Two protons and three neutrons in the 0g9/2 shell with a Gaussian force: bounds on the lowest I = 9/2, T = 1/2 level

Two protons and three neutrons occupy one j = 9/2 orbit, a finite basis of 20 states, as in the simplest model of ⁸⁵Mo on a ⁸⁰Zr core. In MeV,
H = −2 n₀ − 1.06 n₁ − 0.56 n₂ − 0.51 n₃ − 0.3 n₄ − 0.43 n₅ − 0.19 n₆ − 0.52 n₇ − 0.12 n₈ − 1.12 n₉,
where n_J counts the pairs of angular momentum J = 0, …, 9 (isospin 1 for even J, 0 for odd). The pair energies come, scaled and rounded, from an attraction ∝ exp(−r²/μ²) that acts only in even partial waves, with μ = 0.5 in units of the oscillator length. Bound E, the lowest of the 19 levels with total spin I = 9/2 and isospin T = 1/2.

Bounds are rounded outwards (lower ones down, upper ones up), and the certificate's collected terms down. Gaps and percentages come from the printed numbers.

⟨H⟩ depends only on the mean n_J ≥ 0, so minimizing it under any conditions that every state obeys bounds E from below. There are 5·4/2 = 10 pairs, so E ≥ 10·(−2) = −20. Written as a sum over pairs, T² fixes Y = n₀ + n₂ + n₄ + n₆ + n₈ at T(T + 1)/2 + 3·5·3/8 = 6. Likewise I² fixes X = 2 n₁ + 6 n₂ + 12 n₃ + 20 n₄ + 30 n₅ + 42 n₆ + 56 n₇ + 72 n₈ + 90 n₉ at I(I + 1) + 5·3·j(j + 1) = 99/4 + 1485/4 = 396. These sum rules give −15.54, at n₀ = 11/2, n₈ = 1/2 and n₉ = 4.

The square of the rank-k multipole operator (k = 2, …, 9) can't be negative. Recoupled into pairs, it is G_k = 5 + 2 Σ R_k(J) n_J ≥ 0, with R_k(J) = −10(−1)^J{9/2 9/2 J; 9/2 9/2 k} (a 6j symbol). The isovector one (k ≥ 1) is G′_k = 15 + 2 (Σ_(J even) − 3 Σ_(J odd)) R_k(J) n_J ≥ 0. The SO(5) quasi-spin Casimir gives n₀ = [(5 − v)(21 − v)/4 + t(t + 1) − 3/4]/10 at seniority v and reduced isospin t. State counting allows (v, t) = (1, 1/2), (3, 3/2), (3, 1/2) and (5, 1/2), with n₀ = 2, 6/5, 9/10 and 0, so n₀ ≤ 2.

Of these 18 inequalities the minimum violates seven. Each step imposes the violated one that raises the bound most. Only the closest runners-up are named, and bounds come from the unrounded minima.
1. Imposing n₀ ≤ 2 gives E ≥ −10.64, at n₀ = 2, n₂ = 42/11, n₈ = 2/11 and n₉ = 4. In its place, G₉ (which was −6.0) would give −12.08, G₅ (which was −5.9) would give −12.45 and G₇ (which was −6.0) would give −12.80.
2. G′₁ = 15 − (198 n₀ − 570 n₁ + 174 n₂ − 450 n₃ + 118 n₄ − 234 n₅ + 30 n₆ + 78 n₇ − 90 n₈ + 486 n₉)/99 is −15.2 there. Imposing G′₁ ≥ 0 gives E ≥ −9.95, at n₀ = 2, n₁ ≈ 1.07, n₂ ≈ 2.39, n₈ ≈ 1.61 and n₉ ≈ 2.93. In its place, G₉ (which was −3.2) would give −9.98.
3. G₃ = 5 − (6006 n₀ + 4550 n₁ + 2093 n₂ − 555 n₃ − 2429 n₄ − 2709 n₅ − 1120 n₆ + 1568 n₇ + 2940 n₈ − 1764 n₉)/3003 is −2.14 there. Imposing G₃ ≥ 0 gives E ≥ −9.73, at n₀ = 2, n₁ ≈ 1.067, n₂ ≈ 1.602, n₆ ≈ 1.745, n₈ ≈ 0.6533 and n₉ ≈ 2.933.
Now all 18 hold. For a certificate, subtract the conditions with rounded multipliers, collect terms, and give all 10 pairs the lowest coefficient:
H ≥ H − 1.26 (2 − n₀) − 0.064 G′₁ − 0.106 G₃ − 0.876 (Y − 6) − 0.00454 (X − 396)
≥ 3.0438 − 1.2760 n₀ − 1.2770 n₁ − 1.2769 n₂ − 0.8750 n₃ − 1.2763 n₄ − 0.8131 n₅ − 1.2769 n₆ − 0.6685 n₇ − 1.2773 n₈ − 1.2767 n₉
≥ 3.0438 − 10·1.2773 ≥ −9.73.
Leaving out one group at a time, the linear program falls to −10.16 without seniority, to −9.95 without the odd-rank G_k and to −9.94 without the G′_k, and can spare the even-rank G_k.

Trial states in this sector bound E from above. The one of seniority 1, with n_J ≈ 2.00, 0.22, 0.45, 0.51, 0.82, 0.80, 1.18, 1.09, 1.55, 1.38, gives E ≤ −7.85. One of greatest G₂, with n_J ≈ 0.77, 0.63, 2.26, 0.66, 1.27, 0.19, 0.20, 0.02, 1.50, 2.49, gives E ≤ −7.29. The best I = 9/2, T = 1/2 vector in 275 determinants (10 ms), with n_J ≈ 1.79, 0.50, 0.91, 0.44, 0.94, 0.48, 0.99, 0.64, 1.37, 1.95, gives E ≤ −8.20. The best vector's excess of 1.53 MeV over −9.73 comes from the certificate's terms (multiplier times value in the unrounded state), led by 0.6088·0.641 for n₇ (26%), 0.064·5.53 for G′₁ (23%), 1.26·0.206 for (2 − n₀) (17%), 0.4642·0.476 for n₅ (14%) and 0.4023·0.437 for n₃ (11%).

For O of the form a†a†a† (T1) or a†a†a (T2), the three-body terms of O†O + OO† ≥ 0 cancel, which leaves 49 matrix conditions on the n_J, of size ≤ 10. Step 3 violates 13, above all T2 at rank 11/2 and isospin 1/2. That one implies −34 n₀ + 104 n₁ − 17 n₂ + 131 n₃ + 6 n₄ + 74 n₅ + 15 n₆ + 42 n₇ + 30 n₈ − 41 n₉ ≥ 0, where step 3 has −59, and this cut alone gives −9.52. With all 49, a minimum (uncertified) has n_J ≈ 2.00, 0.72, 1.07, 0.35, 1.14, 0.17, 0.37, 0.29, 1.42, 2.47.
conditions | E ≥ | gap | time
sum rules | −15.54 | 201% | <1 ms
linear program | −9.73 | 42% | 2 ms
+ T1 | −9.73 | 42% | 20 ms
+ T2 | −9.12 | 25% | 80 ms
Gaps to the upper bound are shares of the 3.65 MeV of binding below −4.55, the mean energy of all T = 1/2 states. So −9.12 ≤ E ≤ −8.20 MeV, with the lower bound from the T2 row, whose own certificate isn't printed.

Nearby spins have these numbers of levels, two lower bounds and upper bound.
I | levels | linear program | + T1, T2 | E ≤
1/2 | 5 | −8.45 | −8.04 | −6.09
3/2 | 9 | −8.82 | −8.44 | −6.93
5/2 | 14 | −8.79 | −8.43 | −7.20
7/2 | 17 | −8.76 | −8.40 | −7.64
9/2 | 19 | −9.73 | −9.12 | −8.20
11/2 | 20 | −8.67 | −8.30 | −7.19
13/2 | 21 | −8.61 | −8.23 | −7.21
15/2 | 19 | −8.54 | −8.15 | −6.60
The lowest T = 1/2 level lies at or below −8.20. Run on all 19 possible spins, listed or not, the linear program leaves I = 1/2, 3/2, 5/2, 7/2, 9/2, 11/2, 13/2, 15/2, 17/2 or 21/2 for it, the least bound among the rest being −8.00 at I = 19/2. Adding T1 and T2 leaves 3/2 ≤ I ≤ 13/2, the least bound among the rest being −8.15 at I = 15/2.